Raising a lower bound a few operators at a time: the π electrons of pentalene with its C8–H14 bond stretched to 2.60 Å

Pentalene (C₈H₆, SMILES C1=CC2=CC=CC2=C1, with its heavy atoms numbered from the left), with its C8–H14 bond stretched from 1.08 to 2.60 Å. Bond lengths in Å: C1–C2, C3–C4, C5–C6, C7–C8 1.35. We keep 8 electrons in 8 localized RHF/6-31G orbitals, and freeze the other 46. Filled in the mean field: 1 = π(C7–C8), 2 = π(C3–C4), 3 = π(C1–C2), 4 = π(C5–C6). Empty: 5 = π*(C1–C2), 6 = π*(C5–C6), 7 = π*(C3–C4), 8 = π*(C7–C8).

Let a_p and b_p remove an up and a down electron from orbital p, and E_pq = a_p†a_q + b_p†b_q. Then H = Σ h_pq E_pq + ½ Σ (pq|rs) (E_pq E_rs − δ_qr E_ps) is defined by these rounded integrals, with h_pq = h_qp and (pq|rs) = (qp|rs) = (rs|pq). Any others are set to zero. That can drop small repulsion integrals, apart from their mean field, which we add to h. With that and the rounding, this H is only a model of the active space. Energies are in millihartree.
h11 = −2234, h22 = −2229, h33 = −2041, h44 = −2027, h55 = −1723, h66 = −1711, h77 = −1858, h88 = −1870, h12 = −85, h13 = −70, h14 = −66, h15 = 19, h16 = −23, h17 = −13, h18 = −129, h23 = −69, h24 = −70, h25 = −24, h26 = 19, h27 = −134, h28 = −13, h34 = 24, h35 = 20, h37 = −30, h38 = 34, h46 = 21, h47 = 33, h48 = −31, h56 = −28, h57 = 30, h58 = 77, h67 = 79, h68 = 37, h78 = −91
(11|11) = 434, (11|22) = 237, (11|33) = 240, (11|44) = 220, (11|55) = 240, (11|66) = 237, (11|77) = 231, (11|88) = 447, (22|22) = 430, (22|33) = 222, (22|44) = 238, (22|55) = 241, (22|66) = 237, (22|77) = 442, (22|88) = 235, (33|33) = 440, (33|44) = 138, (33|55) = 448, (33|66) = 142, (33|77) = 211, (33|88) = 252, (44|44) = 439, (44|55) = 143, (44|66) = 449, (44|77) = 253, (44|88) = 213, (55|55) = 481, (55|66) = 147, (55|77) = 230, (55|88) = 252, (66|66) = 484, (66|77) = 252, (66|88) = 230, (77|77) = 486, (77|88) = 231, (88|88) = 485
(15|15) = 11, (16|16) = 17, (17|17) = 11, (18|18) = 129, (25|25) = 18, (26|26) = 10, (27|27) = 127, (28|28) = 11, (35|35) = 131, (38|38) = 14, (46|46) = 131, (47|47) = 14, (58|58) = 11, (67|67) = 11
(11|12) = 16, (11|15) = −31, (11|16) = 40, (11|17) = −30, (11|18) = 14, (11|27) = 37, (11|28) = 32, (11|35) = 18, (11|38) = −34, (11|46) = −33, (11|48) = 23, (11|57) = 11, (11|67) = −17, (11|68) = 14, (22|12) = 14, (22|17) = 31, (22|18) = 36, (22|25) = 42, (22|26) = −29, (22|27) = 19, (22|28) = −31, (22|35) = −33, (22|37) = 22, (22|46) = 17, (22|47) = −34, (22|57) = 17, (22|58) = −18, (22|68) = 11, (33|15) = 29, (33|16) = 19, (33|18) = −24, (33|23) = 13, (33|25) = −40, (33|26) = −12, (33|27) = 45, (33|35) = 11, (33|37) = −25, (33|38) = 35, (33|47) = −11, (33|48) = 13, (33|58) = 17, (33|67) = −11, (44|14) = 12, (44|15) = −12, (44|16) = −39, (44|18) = 45, (44|25) = 19, (44|26) = 27, (44|27) = −24, (44|37) = 13, (44|38) = −12, (44|46) = 10, (44|47) = 35, (44|48) = −26, (44|58) = −11, (44|67) = 18, (55|15) = 33, (55|16) = 18, (55|18) = −19, (55|23) = 18, (55|25) = −42, (55|26) = −15, (55|27) = 50, (55|35) = −11, (55|37) = −24, (55|38) = 37, (55|47) = −13, (55|48) = 12, (55|58) = 14, (55|67) = −12, (66|14) = 17, (66|15) = −15, (66|16) = −42, (66|18) = 49, (66|25) = 18, (66|26) = 32, (66|27) = −19, (66|37) = 12, (66|38) = −14, (66|46) = −11, (66|47) = 37, (66|48) = −25, (66|58) = −12, (66|67) = 16, (77|17) = 36, (77|18) = 36, (77|24) = 14, (77|25) = 47, (77|26) = −30, (77|27) = −14, (77|28) = −35, (77|35) = −29, (77|37) = 27, (77|46) = 30, (77|47) = −38, (77|57) = 13, (77|58) = −19, (77|68) = 10, (88|12) = 13, (88|13) = 12, (88|15) = −33, (88|16) = 45, (88|17) = −34, (88|27) = 37, (88|28) = 36, (88|35) = 28, (88|38) = −38, (88|46) = −30, (88|48) = 27, (88|57) = 10, (88|67) = −17, (88|68) = 12
(12|18) = 20, (12|27) = 19, (13|18) = −23, (13|35) = 20, (14|18) = 15, (14|46) = −24, (15|35) = −10, (15|38) = 10, (18|35) = −14, (18|37) = 10, (18|58) = −26, (18|68) = 26, (18|78) = −22, (23|27) = 15, (23|35) = −25, (24|27) = −22, (24|46) = 19, (26|46) = −10, (27|46) = −15, (27|48) = 10, (27|57) = 26, (27|67) = −24, (27|78) = −22, (35|37) = −11, (35|57) = −16, (35|58) = 27, (46|48) = −10, (46|67) = 26, (46|68) = −17

E₀ is the lowest energy of this finite-basis H for 8 electrons with total spin 0. ⟨H⟩ is linear in the moments γ_pq = ⟨E_pq⟩ and Γ(pq|rs) = ⟨E_pq E_rs⟩ − δ_qr γ_ps, the spin-free one- and two-electron reduced density matrices (RDMs). As H is real, we can take the state to be real, with γ_pq = γ_qp and Γ(pq|rs) = Γ(rs|pq) = Γ(qp|sr). Minimizing ⟨H⟩ over all values of the moments that meet a chosen set of necessary conditions is a semidefinite program, and gives a lower bound (the variational 2-RDM method, or bootstrap).

Our operators are the excitations E_pq, the triplet excitations M_pq = √6 b_p†a_q, the singlet pairs S_pq = b_q a_p + b_p a_q, the triplet pairs T_pq = √6 a_q a_p, the hole pairs S† and T†, and c_p = √2 a_p and c†. The square roots only clear fractions. Averaging a state over all directions of its spin leaves γ and Γ unchanged, so we always do so, for trial states too. Then γ and Γ determine the averages of our operators' products. Normal ordering gives
⟨E_pq†E_rs⟩ = δ_pr γ_qs + Γ(qp|rs)
⟨M_pq†M_rs⟩ = 3δ_pr γ_qs − Γ(qp|rs) − 2Γ(qs|rp)
⟨S_pq†S_rs⟩ = Γ(pr|qs) + Γ(ps|qr)

The N-representability conditions that we impose are:
- Sum rules, two for the number of electrons and one for the total spin: Σ γ_pp = 8, Σ_r Γ(pq|rr) = 7γ_pq and Σ_r Γ(pr|rq) = −2γ_pq.
- Box bounds: 0 ≤ γ_pp ≤ 2, 0 ≤ Γ(pp|qq) ≤ 4, and any other γ is within ±1 and Γ within ±2.
- ⟨A†A⟩ ≥ 0 for each single operator A above.
- The square O†O has ⟨O†O⟩ ≥ 0 for every real combination O of the operators in a chosen basis, so that their moment matrix ⟨A†B⟩ is positive semidefinite. It has a block for each type of operator, and the constant 1 counts as type E. Complete blocks give the P (S, T), Q (S†, T†) and G (E, M) conditions.

This H is small enough to diagonalize, so we do that first. To make a trial state, we take the main kets of the exact lowest state, and optimize and round their amplitudes. This trial state, which we don't normalize, gives an upper bound. In its kets, pq creates the singlet pair a_p†b_q† + a_q†b_p†, and pp creates a_p†b_p†.
ψ = 100|11 22 33 44⟩ − 20|11 22 33 66⟩ − 19|11 22 44 55⟩ − 19|11 33 44 77⟩ − 19|22 33 44 88⟩ + 4|11 22 33 68⟩ + 4|11 22 44 57⟩ + 3|11 22 33 47⟩ + 3|11 22 55 66⟩ − 3|11 24 33 66⟩ − 3|11 27 33 44⟩ + 3|11 33 66 77⟩ + 3|11 44 55 77⟩ − 3|13 22 44 55⟩ − 3|22 33 44 78⟩ + 3|22 33 66 88⟩ + 3|22 44 55 88⟩ + 3|33 44 77 88⟩ + 2|11 22 38 44⟩ + 2|11 25 33 44⟩ − 2|11 28 33 44⟩ + 2|11 33 44 57⟩ + 2|11 33 44 67⟩ − 2|11 33 44 78⟩ − 2|15 22 38 44⟩ + 2|16 22 33 44⟩ − 2|17 22 33 44⟩ + 2|22 33 44 58⟩ + 2|22 33 44 68⟩ − |11 22 33 45⟩ − |11 22 33 46⟩ + |11 22 33 48⟩ − |11 22 33 56⟩ + |11 22 33 67⟩ + |11 22 34 55⟩ + |11 22 34 66⟩ − |11 22 35 44⟩ − |11 22 36 44⟩ + |11 22 37 44⟩ − |11 22 44 56⟩ + |11 22 44 58⟩ − |11 22 55 68⟩ − |11 22 57 66⟩ − |11 23 44 55⟩ + |11 23 44 57⟩ − |11 23 44 77⟩ + |11 24 33 68⟩ − |11 24 33 77⟩ − |11 25 44 77⟩ + |11 27 33 46⟩ + |11 28 33 47⟩ − |11 33 44 55⟩ − |11 33 44 66⟩ − |11 33 44 88⟩ − |11 33 68 77⟩ − |12 33 44 77⟩ + |13 22 44 57⟩ − |13 22 44 88⟩ − |14 22 33 66⟩ + |14 22 33 68⟩ − |14 22 33 88⟩ − |16 22 33 88⟩ + |17 22 38 44⟩ + |17 33 44 88⟩ − |18 22 33 44⟩ − |22 33 44 66⟩ − |22 33 44 77⟩ − |22 44 57 88⟩ + |28 33 44 77⟩
Its energy is U ≈ −10241.973, and its correlation energy, counted from its first ket, is 103. The orbitals hold 1.92, 1.92, 1.92, 1.91, 0.08, 0.08, 0.08 and 0.08 electrons, each rounded separately. By the gap we mean U minus the lower bound, and by a gain or loss a rise or fall of the lower bound. We also solve with complete blocks beforehand, and use that bound and E₀ to judge our progress and decide when to stop.

We start from 36 operators, and add 58 by a quick search that, after each solve, takes the candidate with the highest estimated gain per operator. That gives this basis:
Complete blocks: S†, T†
Block E: E11, E22, E31, E35, E38, E46, E55, E58, E77, E78, E88
Block T: all but T12, T14, T17, T23, T24, T28, T34, T36 and T45
The bound is then −11229.

At each step we look for single operators or small groups that would rule out the current minimizer, and shortlist them, mainly by cheap estimates that use ψ. We try each candidate by solving again, and keep the one that raises the bound most per operator. Those that we show or work through are picked afterwards: the winner, and a sample that favours large gains and violations. Choices are made before rounding, and ties or very near ties are broken arbitrarily. Gains, losses and computed bounds follow from the rounded gaps, so a very small gain or loss shows as zero. Moments, matrix entries, weights and other diagnostics are each rounded from unrounded values, so they can disagree in the last digits, or show as zero when small. Numbers are computed in floating point unless they are called proved. Proved bounds are rounded outwards, and the windows between them come from the printed numbers, as do percentages. By the minimizer we mean the optimal moments, taken near their analytic centre if they aren't unique.

The dual solution is a certificate: it writes ⟨H⟩ as the bound plus nonnegative terms, such as weighted squares. A term's slack is its value in ψ, so the slacks add up to the gap and show where the bound, or ψ, falls short. In a tight certificate, an operator's square can therefore have a large weight only if the operator nearly annihilates ψ. A certificate's split into squares isn't unique, so squares that we quote in different places can come from different splits.

Step 1. The gap is 987. We try 48 candidates, and show 6.
Slack in each block or other part of the certificate, leaving out any that rounds to zero: box bounds 7, single operators 8, E 33, S† 748, T 25, T† 166.
The off-diagonal moments that lower the minimizer's energy most, relative to ψ, are γ78 = 0.51 (0.02 in ψ; coefficient −182 in ⟨H⟩, counting every term with this moment), Γ(25|55) = 0.59 (0.00 in ψ; coefficient −84 in ⟨H⟩), Γ(18|81) = −0.39 (−0.01 in ψ; coefficient 129 in ⟨H⟩) and Γ(16|88) = −0.46 (0.00 in ψ; coefficient 90 in ⟨H⟩).
Gains from some candidates: E15 → 24; M56 and M65 → 8; M56, M65 and M87 → 21; S55 and S77 → 5; T17 → 13; T24 → 10.
A larger group can help where its members can't. So when progress is slow, we may also add many of a block's operators at once, and repeatedly drop those that the certificate needs least. Of the groups along the way that are small enough for one step (never over 14) and keep over 15% of the gain that the pruning starts with, we take the one that gains most per operator. Blocks that are hardly violated or lack fewer than four operators are left out. A dash means that the operators added gain too little to be worth pruning, or that pruning left no such group.
block | lowest eigenvalue if complete | missing operators | gain from all | group left by pruning | its gain | per operator
E | −3.5 | 54 | 928 | 1, E15, E16, E17, E18, E25, E26, E27, E33, E44, E66, E67, E72, E81 | 483 | 35
M | −6.9 | 64 | 412 | M16, M24, M26, M27, M36, M56, M65, M66, M67, M68, M74, M76, M86, M87 | 97 | 6.9
S | −2.3 | 36 | 358 | S18, S25, S27, S35, S46, S55, S57, S58, S66, S67, S68, S77, S78, S88 | 222 | 16
T | −1.9 | 9 | 64 | T17, T28 | 29 | 15
c | −0.068 | 8 | 0 | – | – | –
We keep the constant, E15, E16, E17, E18, E25, E26, E27, E33, E44, E66, E67, E72 and E81.

In tables, O combines the new operators, and perhaps some already in the basis, so that its square has a negative average at the minimizer.

Steps 2 to 15, showing only what we keep:
step | gap | add | O | ⟨O†O⟩ | in ψ | gain
2 | 504 | E86 | E86 + E88 − 0.6 E55 | −1.3 | 0.22 | 37
3 | 467 | E75 | E75 + 0.8 E77 | −0.93 | 0.12 | 37
4 | 430 | E48 | E48 + 0.6 E27 + 0.5 E55 + 0.4 E72 | −0.92 | 0.20 | 35
5 | 395 | E47 | E47 − 0.8 E48 + 0.6 E66 | −0.65 | 0.065 | 33
6 | 362 | E28 | E28 + 0.6 E88 − 0.5 E77 | −0.58 | 0.089 | 32
7 | 330 | E53 | E35 + 0.5 E53 + 0.4 E86 + 0.3 E58 | −0.37 | 0.23 | 29
8 | 301 | E64 | E46 + 0.5 E64 − 0.5 E86 | −0.39 | 0.21 | 28
9 | 272.9 | E87 | E87 − 0.8 E88 − 0.7 E16 | −0.78 | 0.13 | 29.3
10 | 243.6 | E37 | E37 + 0.6 E66 − 0.5 E55 | −0.59 | 0.10 | 28.8
11 | 214.8 | E68 | E67 − E68 | −0.59 | 0.12 | 21.3
12 | 193.5 | E57 | E57 − 0.8 E58 − 0.6 E75 | −0.86 | 0.12 | 19.7
13 | 173.8 | E85 | E18 − 0.9 E85 − 0.5 E87 | −0.55 | 0.12 | 13.3
14 | 160.5 | E65 | E65 − 0.6 E26 − 0.5 E66 + 0.5 E67 | −1.0 | 0.11 | 14.7
15 | 145.8 | E76 | E76 + 0.9 E65 + 0.6 E26 | −0.71 | 0.14 | 13.2

If a square averages to −v at the minimizer, forcing it up to zero should raise the bound by about kv²/2, where k is its stiffness. A new operator often gains more than that, since it allows other squares too. One extra solve gives the stiffness of every square: 1/k = gᵀ(∇²Φ)⁻¹g, where g is the gradient of that average with respect to the independent moments, and Φ = −μ Σ log det is the interior-point solver's barrier, summed over the blocks and scalar inequalities, at the central path's point with μ = gap/200.

Step 16. The gap is 132.6. We try 30 candidates, and show 6.
Terms with most slack, taking at most one from each block: the square of S33† + 0.66 S55† + 0.63 S11† + 0.56 S27† + … with weight 15 has 18; the square of E77 + 0.79 E66 + 0.75 E44 − 3.56 + … with weight 119 has 11.
Off the diagonal, the energy is lowered most by γ78 = 0.24 (0.02 in ψ; coefficient −182 in ⟨H⟩), γ67 = −0.22 (−0.01 in ψ; coefficient 158 in ⟨H⟩) and γ12 = 0.18 (0.00 in ψ; coefficient −170 in ⟨H⟩).
add | lowest eigenvector of the enlarged matrix | eigenvalue −v | eigenvector's square in ψ | k | kv²/2 | gain
E45 | 0.7 E45 − 0.3 E85 − 0.2 E46 − 0.2 E58 + … | −0.42 | 0.042 | 56 | 4.9 | 7.8
E52 | 0.4 E25 + 0.4 E65 + 0.4 E52 − 0.3 E55 + … | −0.32 | 0.30 | 93 | 4.8 | 12.0
E56 | 0.7 E56 − 0.4 E65 + 0.3 E25 − 0.3 E15 + … | −0.77 | 0.060 | 20 | 5.9 | 6.9
E63 | 0.4 E46 − 0.3 E67 + 0.3 E68 + 0.3 E63 + … | −0.10 | 0.17 | 100 | 0.5 | 1.7
S28, S55, S66 | 0.7 S55 − 0.7 S66 + 0.3 S28 | −1.0 | 0.14 | 4.7 | 2.4 | 1.1
S55, S66 | 0.7 S55 − 0.7 S66 | −0.90 | 0.14 | 3.7 | 1.5 | 0.5
We keep E52, which moves an electron from π(C3–C4) to π*(C1–C2).

Step 17. The gap is 120.6. We try 29 candidates, and show 10.
The minimizer has Γ(56|56) = 0.71 (0.00 in ψ; coefficient 0 in ⟨H⟩), γ55 = 0.29, γ66 = 0.35 and Γ(56|65) = −0.05. For O = E56 − E65,
⟨O†O⟩ = [γ66 + Γ(56|65)] + [γ55 + Γ(56|65)] − 2Γ(56|56) = 0.30 + 0.24 − 1.42 = −0.88, against 0.16 in ψ.
Adding E56 would give the enlarged matrix the lowest eigenvalue −0.61, whose eigenvector's square has stiffness 8.6, which suggests a gain of 1.6. It gains 3.5.
Other candidates:
add | eigenvector | −v | in ψ | k | kv²/2 | gain
E21 | 0.6 E21 − 0.4 E77 + 0.2 E65 − 0.2 E75 + … | −0.21 | 0.056 | 75 | 1.7 | 4.0
E32 | 0.6 E32 − 0.3 E86 + 0.3 E47 + 0.2 E77 + … | −0.16 | 0.074 | 55 | 0.7 | 2.2
E42 | 0.6 E42 − 0.3 E87 − 0.3 E66 − 0.3 E86 + … | −0.24 | 0.062 | 100 | 2.9 | 5.6
E51 | 0.5 E38 + 0.4 E15 + 0.3 E55 + 0.3 E51 + … | −0.15 | 0.18 | 170 | 1.9 | 6.4
E61 | 0.6 E16 + 0.3 E61 − 0.3 E66 + 0.2 E88 + … | −0.19 | 0.22 | 190 | 3.4 | 7.7
M16, M26, M66 | 0.7 M16 − 0.5 M26 + 0.5 M66 | −0.48 | 0.013 | 12 | 1.4 | 1.3
M56, M65 | 0.7 M65 + 0.7 M56 | −1.3 | 0.23 | 0.77 | 0.7 | 0.2
S55, S66 | 0.7 S55 − 0.7 S66 | −1.1 | 0.14 | 1.8 | 1.1 | 0.3
T28 | 0.5 T28 − 0.5 T46 + 0.4 T26 − 0.3 T47 + … | −0.23 | 0.091 | 57 | 1.5 | 3.1
We keep E61, which moves an electron from π(C7–C8) to π*(C5–C6).

Step 18. The gap is 112.9. We try 30 candidates, and show 12.
Slack by part: E 51, S† 44, T 6, T† 12.
(a) The minimizer has Γ(56|56) = 0.45 (0.00 in ψ; coefficient 0 in ⟨H⟩), γ55 = 0.28, γ66 = 0.31 and Γ(56|65) = −0.01. For O = E56 − E65,
⟨O†O⟩ = [γ66 + Γ(56|65)] + [γ55 + Γ(56|65)] − 2Γ(56|56) = 0.30 + 0.27 − 0.90 = −0.33, against 0.16 in ψ.
Adding E56 would give eigenvalue −0.37 and stiffness 8.1, so we expect 0.6. It gains 2.9.
(b) The minimizer has Γ(15|38) = −0.33 (−0.07 in ψ; coefficient 20 in ⟨H⟩) and Γ(38|83) = −0.22 (−0.07 in ψ; coefficient 14 in ⟨H⟩). For A = E38, B = E28, C = E51 and D = E55,
⟨A†A⟩ = γ88 + Γ(38|83) = 0.101
⟨A†B⟩ = Γ(28|83) = −0.059, ⟨B†B⟩ = γ88 + Γ(28|82) = 0.135
⟨A†C⟩ = Γ(15|38) = −0.335, ⟨B†C⟩ = Γ(15|28) = −0.062, ⟨C†C⟩ = γ11 + Γ(15|51) = 1.53
⟨A†D⟩ = Γ(38|55) = −0.049, ⟨B†D⟩ = Γ(28|55) = −0.006, ⟨C†D⟩ = γ15 + Γ(15|55) = −0.12, ⟨D†D⟩ = γ55 + Γ(55|55) = 0.40
So O = A + 0.5B + 0.3C + 0.2D has ⟨O†O⟩ = −0.025, against 0.14 in ψ.
Adding E51 would give eigenvalue −0.12 and stiffness 210, so we expect 1.5. It gains 5.7.
Gains from other candidates: E24 → 4.6; E36 → 4.0; E45 → 5.0; E71 → 3.8; E74 → 2.3; M27, M48 and M55 → 0.9; S17, S27 and S77 → 1.2; S55 and S66 → 0.1; T12 → 0.8; T28 → 2.8.
We keep E51, which moves an electron from π(C7–C8) to π*(C1–C2).

Step 19. The gap is 107.2. We try 30 candidates, and show 9.
(a) The minimizer has Γ(36|63) = −0.30 (−0.08 in ψ; coefficient 0 in ⟨H⟩), γ67 = −0.19 (−0.01 in ψ; coefficient 158 in ⟨H⟩), Γ(36|67) = 0.17 (0.00 in ψ; coefficient 0 in ⟨H⟩), γ66 = 0.30, γ77 = 0.36, Γ(36|73) = 0.06, Γ(37|67) = 0.03, Γ(37|73) = −0.25 and Γ(67|76) = −0.04. For O = E36 + 0.5 E37 − 0.5 E76,
⟨O†O⟩ = [γ66 + Γ(36|63)] + 0.25[γ77 + Γ(37|73)] + 0.25[γ66 + Γ(67|76)] + [γ67 + Γ(36|73)] − Γ(36|67) − 0.5Γ(37|67) = 0.00 + 0.03 + 0.07 − 0.13 − 0.17 − 0.02 = −0.22, against 0.024 in ψ.
Adding E36 would give eigenvalue −0.33 and stiffness 45, so we expect 2.5. It gains 4.4.
(b) The minimizer has Γ(24|87) = 0.21 (0.00 in ψ; coefficient 0 in ⟨H⟩) and γ67 = −0.19 (−0.01 in ψ; coefficient 158 in ⟨H⟩). For A = E87, B = E42, C = E86 and D = E76,
⟨A†A⟩ = γ77 + Γ(78|87) = 0.36
⟨A†B⟩ = Γ(24|87) = 0.214, ⟨B†B⟩ = γ22 + Γ(24|42) = 0.28
⟨A†C⟩ = γ67 + Γ(68|87) = −0.256, ⟨B†C⟩ = Γ(24|86) = 0.064, ⟨C†C⟩ = γ66 + Γ(68|86) = 0.31
⟨A†D⟩ = Γ(67|87) = 0.01, ⟨B†D⟩ = Γ(24|76) = −0.09, ⟨C†D⟩ = Γ(67|86) = 0.06, ⟨D†D⟩ = γ66 + Γ(67|76) = 0.26
So O = A − 0.9B + 0.9C − 0.4D has ⟨O†O⟩ = −0.19, against 0.21 in ψ.
Adding E42 would give eigenvalue −0.23 and stiffness 95, so we expect 2.5. It gains 5.2.
Gains from other candidates: E13 → 1.3; E23 → 3.6; E45 → 4.7; E84 → 2.6; M56 and M65 → 0.0; S18, S77 and S78 → 1.2; T28 → 2.7.
We keep E42, which moves an electron from π(C3–C4) to π(C5–C6).

Step 20. The gap is 102.0. We try 30 candidates, and show 11.
(a) The minimizer has Γ(45|54) = −0.26 (−0.07 in ψ; coefficient 0 in ⟨H⟩), Γ(45|58) = 0.18 (0.00 in ψ; coefficient 0 in ⟨H⟩), γ57 = −0.18 (−0.03 in ψ; coefficient 60 in ⟨H⟩), γ55 = 0.26, γ77 = 0.33, Γ(45|74) = 0.03, Γ(47|58) = 0.00, Γ(47|74) = −0.19 and Γ(58|85) = −0.04. For O = E45 + 0.5 E47 − 0.5 E85,
⟨O†O⟩ = [γ55 + Γ(45|54)] + 0.25[γ77 + Γ(47|74)] + 0.25[γ55 + Γ(58|85)] + [γ57 + Γ(45|74)] − Γ(45|58) − 0.5Γ(47|58) = 0.00 + 0.04 + 0.06 − 0.15 − 0.18 + 0.00 = −0.23, against 0.021 in ψ.
Adding E45 would give eigenvalue −0.30 and stiffness 44, so we expect 2.0. It gains 4.3.
(b) The minimizer has Γ(56|56) = 0.44 (0.00 in ψ; coefficient 0 in ⟨H⟩), γ66 = 0.28, Γ(55|66) = 0.06 and Γ(56|65) = −0.01. For O = M56 + M65,
⟨O†O⟩ = [3γ66 − 2Γ(55|66) − Γ(56|65)] + [3γ55 − 2Γ(55|66) − Γ(56|65)] − 6Γ(56|56) = 0.73 + 0.67 − 2.64 = −1.24, against 0.47 in ψ.
Adding M56 and M65 would give eigenvalue −0.65 and stiffness 0.40, so we expect 0.1. They gain 0.1. The new minimizer satisfies this square mainly by moving Γ(56|56) from 0.44 to 0.23.
(c) The minimizer has Γ(33|77) = 0.53 (0.15 in ψ), Γ(44|88) = 0.46 (0.15 in ψ), Γ(34|87) = −0.149 (0.00 in ψ; coefficient 0 in ⟨H⟩), γ88 = 0.30, Γ(37|73) = −0.22, Γ(37|84) = −0.02 and Γ(48|84) = −0.18. For O = M37 − M48,
⟨O†O⟩ = [3γ77 − 2Γ(33|77) − Γ(37|73)] + [3γ88 − 2Γ(44|88) − Γ(48|84)] + 2[2Γ(34|87) + Γ(37|84)] = 0.15 + 0.16 − 0.64 = −0.33, against 0.031 in ψ.
Adding M37 and M48 would give eigenvalue −0.16 and stiffness 17, so we expect 0.2. They gain 0.3. The new minimizer satisfies this square mainly by moving Γ(34|87) from −0.149 to −0.084.
Gains from other candidates: E13 → 1.3; E43 → 0.9; E56 → 2.6; E62 → 3.9; E71 → 3.5; S55 and S56 → 0.3; T28 → 1.3; T36 → 0.9.
We keep E45, which moves an electron from π*(C1–C2) to π(C5–C6). Since E45 takes an electron from the nearly empty π*(C1–C2), it nearly annihilates ψ, and its square averages to only 0.0027 there. The new certificate has E45 in the square of E45 − 0.63 E46 + 0.36 E47 − 0.23 E26 + …, with weight 20, and its cross terms with E45 supply −25 of the coefficient −56 of γ56 in ⟨H⟩.

Step 21. The gap is 97.7. We try 30 candidates, and show 13.
(a) The minimizer has γ57 = −0.16 (−0.03 in ψ; coefficient 60 in ⟨H⟩) and Γ(23|56) = 0.14 (0.00 in ψ; coefficient 0 in ⟨H⟩). For A = E65, B = E67, C = E23 and D = E25,
⟨A†A⟩ = γ55 + Γ(56|65) = 0.233
⟨A†B⟩ = γ57 + Γ(56|67) = −0.211, ⟨B†B⟩ = γ77 + Γ(67|76) = 0.27
⟨A†C⟩ = Γ(23|56) = 0.137, ⟨B†C⟩ = Γ(23|76) = 0.044, ⟨C†C⟩ = γ33 + Γ(23|32) = 0.29
⟨A†D⟩ = Γ(25|56) = 0.038, ⟨B†D⟩ = Γ(25|76) = 0.003, ⟨C†D⟩ = γ35 + Γ(23|52) = −0.10, ⟨D†D⟩ = γ55 + Γ(25|52) = 0.19
So O = A + 0.8B − 0.7C − 0.5D has ⟨O†O⟩ = −0.094, against 0.12 in ψ.
Adding E23 would give eigenvalue −0.14 and stiffness 95, so we expect 0.9. It gains 3.6.
(b) The minimizer has Γ(36|63) = −0.26 (−0.08 in ψ; coefficient 0 in ⟨H⟩), Γ(36|67) = 0.18 (0.00 in ψ; coefficient 0 in ⟨H⟩), γ67 = −0.16 (−0.01 in ψ; coefficient 158 in ⟨H⟩), γ66 = 0.26, γ77 = 0.32, Γ(36|73) = 0.05, Γ(37|67) = 0.04, Γ(37|73) = −0.21 and Γ(67|76) = −0.05. For O = E36 + 0.5 E37 − 0.5 E76,
⟨O†O⟩ = [γ66 + Γ(36|63)] + 0.25[γ77 + Γ(37|73)] + 0.25[γ66 + Γ(67|76)] + [γ67 + Γ(36|73)] − Γ(36|67) − 0.5Γ(37|67) = 0.00 + 0.03 + 0.05 − 0.11 − 0.18 − 0.02 = −0.23, against 0.024 in ψ.
Adding E36 would give eigenvalue −0.32 and stiffness 49, so we expect 2.5. It gains 4.2.
Gains from other candidates: E32 → 1.8; E43 → 1.2; E56 → 2.3; E62 → 3.8; E71 → 3.2; E74 → 1.8; M56 and M65 → 0.1; S11, S28 and S88 → 0.8; S55 and S66 → 0.2; T24 → 0.7; T28 → 1.4.
We keep E36, which moves an electron from π*(C5–C6) to π(C1–C2). Since E36 puts an electron into the nearly full π(C1–C2), it nearly annihilates ψ, and its square averages to only 0.0027 there. The new certificate has E36 in the square of E36 − 0.7 E35 + 0.48 E38 + 0.34 E37 + …, with weight 14, and its cross terms with E36 supply −20 of the coefficient −56 of γ56 in ⟨H⟩.

Step 22. The gap is 93.5. We try 29 candidates, and show 6.
Terms with most slack: the square of S44† + 0.97 S22† + 0.89 S11† + 0.88 S33† + … with weight 11 has 9; the square of E77 + 0.84 E66 + 0.8 E44 − 3.82 + … with weight 111 has 9.
Off the diagonal, the energy is lowered most by γ78 = 0.17 (0.02 in ψ; coefficient −182 in ⟨H⟩), γ67 = −0.15 (−0.01 in ψ; coefficient 158 in ⟨H⟩), γ58 = −0.13 (−0.01 in ψ; coefficient 154 in ⟨H⟩) and Γ(35|35) = −0.49 (−0.35 in ψ; coefficient 131 in ⟨H⟩).
Gains from some candidates: E14 → 2.3; E56 → 1.8; E62 → 3.5; M25, M46 and M64 → 0.1; M56 and M65 → 0.1; T28 → 0.9.
We again try pruning whole blocks.
block | lowest eigenvalue if complete | missing operators | gain from all | group left by pruning | its gain | per operator
E | −0.59 | 20 | 34.3 | E62, E71 | 6.4 | 3.2
M | −1.6 | 64 | 32.2 | – | – | –
S | −1.2 | 36 | 39.6 | S22, S24, S26, S27, S44, S46, S47, S66, S67, S68, S77 | 7.2 | 0.65
T | −0.15 | 9 | 3.3 | – | – | –
We keep E62, which moves an electron from π(C3–C4) to π*(C5–C6).

Step 23. The gap is 90.0. We try 29 candidates, and show 9.
(a) The minimizer has Γ(56|56) = 0.60 (0.00 in ψ; coefficient 0 in ⟨H⟩), Γ(55|55) = 0.12 and Γ(66|66) = 0.12. For O = S55 − S66,
⟨O†O⟩ = 2Γ(55|55) + 2Γ(66|66) − 4Γ(56|56) = 0.24 + 0.24 − 2.40 = −1.92, against 0.29 in ψ.
Adding S55 and S66 would give eigenvalue −1.0 and stiffness 0.77, so we expect 0.4. They gain 0.1. The new minimizer satisfies this square mainly by moving Γ(56|56) from 0.60 to 0.12.
(b) The minimizer has γ57 = −0.15 (−0.03 in ψ; coefficient 60 in ⟨H⟩) and Γ(12|65) = −0.08 (0.00 in ψ; coefficient 0 in ⟨H⟩). For A = E65, B = E67, C = E21 and D = E85,
⟨A†A⟩ = γ55 + Γ(56|65) = 0.186
⟨A†B⟩ = γ57 + Γ(56|67) = −0.172, ⟨B†B⟩ = γ77 + Γ(67|76) = 0.244
⟨A†C⟩ = Γ(12|65) = −0.078, ⟨B†C⟩ = Γ(12|67) = −0.039, ⟨C†C⟩ = γ11 + Γ(12|21) = 0.207
⟨A†D⟩ = Γ(56|85) = −0.070, ⟨B†D⟩ = Γ(58|67) = −0.002, ⟨C†D⟩ = Γ(12|85) = −0.039, ⟨D†D⟩ = γ55 + Γ(58|85) = 0.18
So O = A + 0.7B + 0.6C + 0.5D has ⟨O†O⟩ = −0.037, against 0.13 in ψ.
Adding E21 would give eigenvalue −0.12 and stiffness 140, so we expect 1.0. It gains 2.7.
(c) The minimizer has γ55 = 0.24, γ66 = 0.23, Γ(55|66) = 0.14 and Γ(56|65) = −0.05. For O = M56 + M65,
⟨O†O⟩ = [3γ66 − 2Γ(55|66) − Γ(56|65)] + [3γ55 − 2Γ(55|66) − Γ(56|65)] − 6Γ(56|56) = 0.46 + 0.49 − 3.60 = −2.65, against 0.47 in ψ.
Adding M56 and M65 would give eigenvalue −1.3 and stiffness 0.34, so we expect 0.3. They gain 0.1. The new minimizer satisfies this square mainly by moving Γ(56|56) from 0.60 to 0.16.
Gains from other candidates: E13 → 1.0; E23 → 3.1; E41 → 1.4; E43 → 1.1; E56 → 1.6; E71 → 2.9.
We keep E23, which moves an electron from π(C1–C2) to π(C3–C4).

Step 24. The gap is 86.9. We try 29 candidates.
As a check, we then solve for each operator not yet in block E, with these gains: E12 → 1.2; E13 → 0.8; E14 → 2.8; E21 → 2.1; E24 → 1.0; E32 → 1.5; E34 → 1.2; E41 → 1.4; E43 → 1.1; E54 → 1.0; E56 → 1.5; E63 → 1.0; E71 → 2.8; E73 → 2.1; E74 → 1.9; E82 → 2.2; E83 → 2.3; E84 → 2.3.
And for each not yet in block T: T12 → 0.1; T14 → 0.1; T17 → 0.1; T23 → 0.1; T24 → 0.3; T28 → 0.4; T34 → 0.0; T36 → 0.3; T45 → 0.3.
The best of these is also the best of our candidates. We keep E71, which moves an electron from π(C7–C8) to π*(C3–C4).

Step 25. The gap is 84.1. We try 47 candidates, and show 6.
add | eigenvector | −v | in ψ | k | kv²/2 | gain
E14 | 0.5 E14 + 0.4 E18 − 0.3 E28 + 0.3 E16 + … | −0.092 | 0.039 | 120 | 0.5 | 2.4
E82 | 0.5 E28 − 0.4 E47 + 0.2 E88 + 0.2 E82 + … | −0.076 | 0.11 | 250 | 0.7 | 2.3
M56, M65 | 0.7 M56 + 0.7 M65 | −1.7 | 0.23 | 0.30 | 0.4 | 0.2
T28 | 0.5 T35 − 0.4 T78 + 0.4 T38 − 0.4 T28 + … | −0.040 | 0.073 | 120 | 0.1 | 0.3
T36 | 0.5 T58 + 0.4 T36 + 0.4 T46 − 0.4 T35 + … | −0.079 | 0.052 | 32 | 0.1 | 0.4
T45 | 0.6 T35 − 0.4 T18 + 0.4 T45 − 0.3 T46 + … | −0.047 | 0.048 | 67 | 0.1 | 0.3
We keep E14, which moves an electron from π(C5–C6) to π(C7–C8).

Step 26. The gap is 81.7. We try 46 candidates, and show 6.
Slack by part: E 47, S† 23, T 3, T† 9.
add | eigenvector | −v | in ψ | k | kv²/2 | gain
E56 | 0.7 E56 − 0.7 E65 − 0.1 E38 + 0.1 E58 + … | −0.65 | 0.068 | 2.6 | 0.5 | 1.7
E83 | 0.6 E47 − 0.4 E15 + 0.3 E65 − 0.2 E83 + … | −0.083 | 0.094 | 77 | 0.3 | 2.3
E82 | 0.5 E28 − 0.4 E47 + 0.2 E88 + 0.2 E82 + … | −0.072 | 0.11 | 260 | 0.7 | 2.3
S11, S67, S88 | 0.8 S88 + 0.5 S67 + 0.2 S11 | −0.14 | 0.017 | 72 | 0.7 | 0.8
S33, S55 | S55 + 0.3 S33 | −0.016 | 0.045 | 80 | <0.1 | 0.0
S36, S58 | 0.8 S58 − 0.6 S36 | −0.0083 | 0.031 | 17 | <0.1 | 0.0
We keep E83, which moves an electron from π(C1–C2) to π*(C7–C8).

At step 24 we also tried adding many operators at once and pruning them, but got no better small group. With 39 operators added, the bound is −10321.4 and the gap is 79.4. We stop here to keep the program small.

To judge what completing one block would gain, we can add up kv²/2 over the negative eigenvectors that it would have at the last minimizer:
block | lowest eigenvalue | Σ kv²/2 | gain
E | −0.73 | 5.4 | 20.2
M | −2.1 | 9.3 | 28.0
S | −1.5 | 6.6 | 29.9
T | −0.070 | 0.5 | 1.8
Completing every block, which gives all of P, Q and G, would leave a gap of 24.69. Adding the T1 and T2 conditions as well, ⟨O†O + OO†⟩ ≥ 0 for every cubic O, would leave 6.75.

A cheaper search takes the candidate with the highest score per operator at each step, without trying the others. Let −v be the lowest eigenvalue that the candidate's block would have at the minimizer, and s the average in ψ of that eigenvector's square. To offset the factors √6, we divide the violations in blocks M, T and T† by 3 before comparing them. From the same start, each score picks up to 14 operators, and stops sooner if it finds no candidate that fits. These are its picks, and the gap after each:
By the violation v: E65 → 972; E66 → 956; E57 → 929; E44 → 888; E67 → 851; E33 → 780; E86 → 764; E37 → 728; E27 → 676; E25 → 643; E56 → 629; E48 → 602; E26 → 575; E18 → 544.
By the relative violation v/(v + s): E33 → 964; E56 → 940; E17 → 921; E25 → 902; E15 → 880; E18 → 846; T17 → 820; E28 → 806; E37 → 795; E45 → 790; E57 → 779; E27 → 730; E16 → 719; E47 → 694.
By their product v²/(v + s): S55 and S66 → 974; S88 → 968; S77 → 961; S56 → 948; S78 → 923; S67 → 906; S68 → 891; S57 → 875; S58 → 856; E47 → 842; S46 → 817; S25 → 799; E66 → 783.
The search above, which also added many operators at once and pruned them, left 504 after 14 operators.

The sum-of-squares certificate for the conditions that we chose, rounded to rational numbers and verified in exact arithmetic, proves E₀ ≥ −10321.4. These are some of its main squares:
weight | operator | slack
288 | E77 + 0.81 E22 + 0.56 E44 − 4.02 + … | 4
191 | E66 + 0.76 E44 − 0.28 E16 − 2.3 + … | 4
187 | E55 + 0.78 E33 − 0.27 E25 − 2.16 + … | 4
140 | E18 + 0.28 E81 − 0.16 E17 − 0.14 E35 + … | 5
138 | E27 + 0.28 E72 − 0.19 E28 + 0.15 E75 + … | 4
134 | E35 + 0.28 E53 + 0.15 E85 − 0.12 E75 + … | 5
The sum E22 + E77 counts the electrons in π(C3–C4) and π*(C3–C4) together, and that number fluctuates much less than its parts: its variance is 0.015 in ψ, against 0.14 for E77 alone.
The sum E44 + E66 counts the electrons in π(C5–C6) and π*(C5–C6) together, and that number fluctuates much less than its parts: its variance is 0.011 in ψ, against 0.15 for E66 alone.
The sum E33 + E55 counts the electrons in π(C1–C2) and π*(C1–C2) together, and that number fluctuates much less than its parts: its variance is 0.010 in ψ, against 0.14 for E55 alone.

With the trial state, we have proved −10321.4 ≤ E₀ ≤ −10241.9, a window of 79.5, or 77% of ψ's correlation energy. Our earlier diagonalization gave E₀ ≈ −10248.1, so the lower bound is off by 73.3 and the upper by 6.2.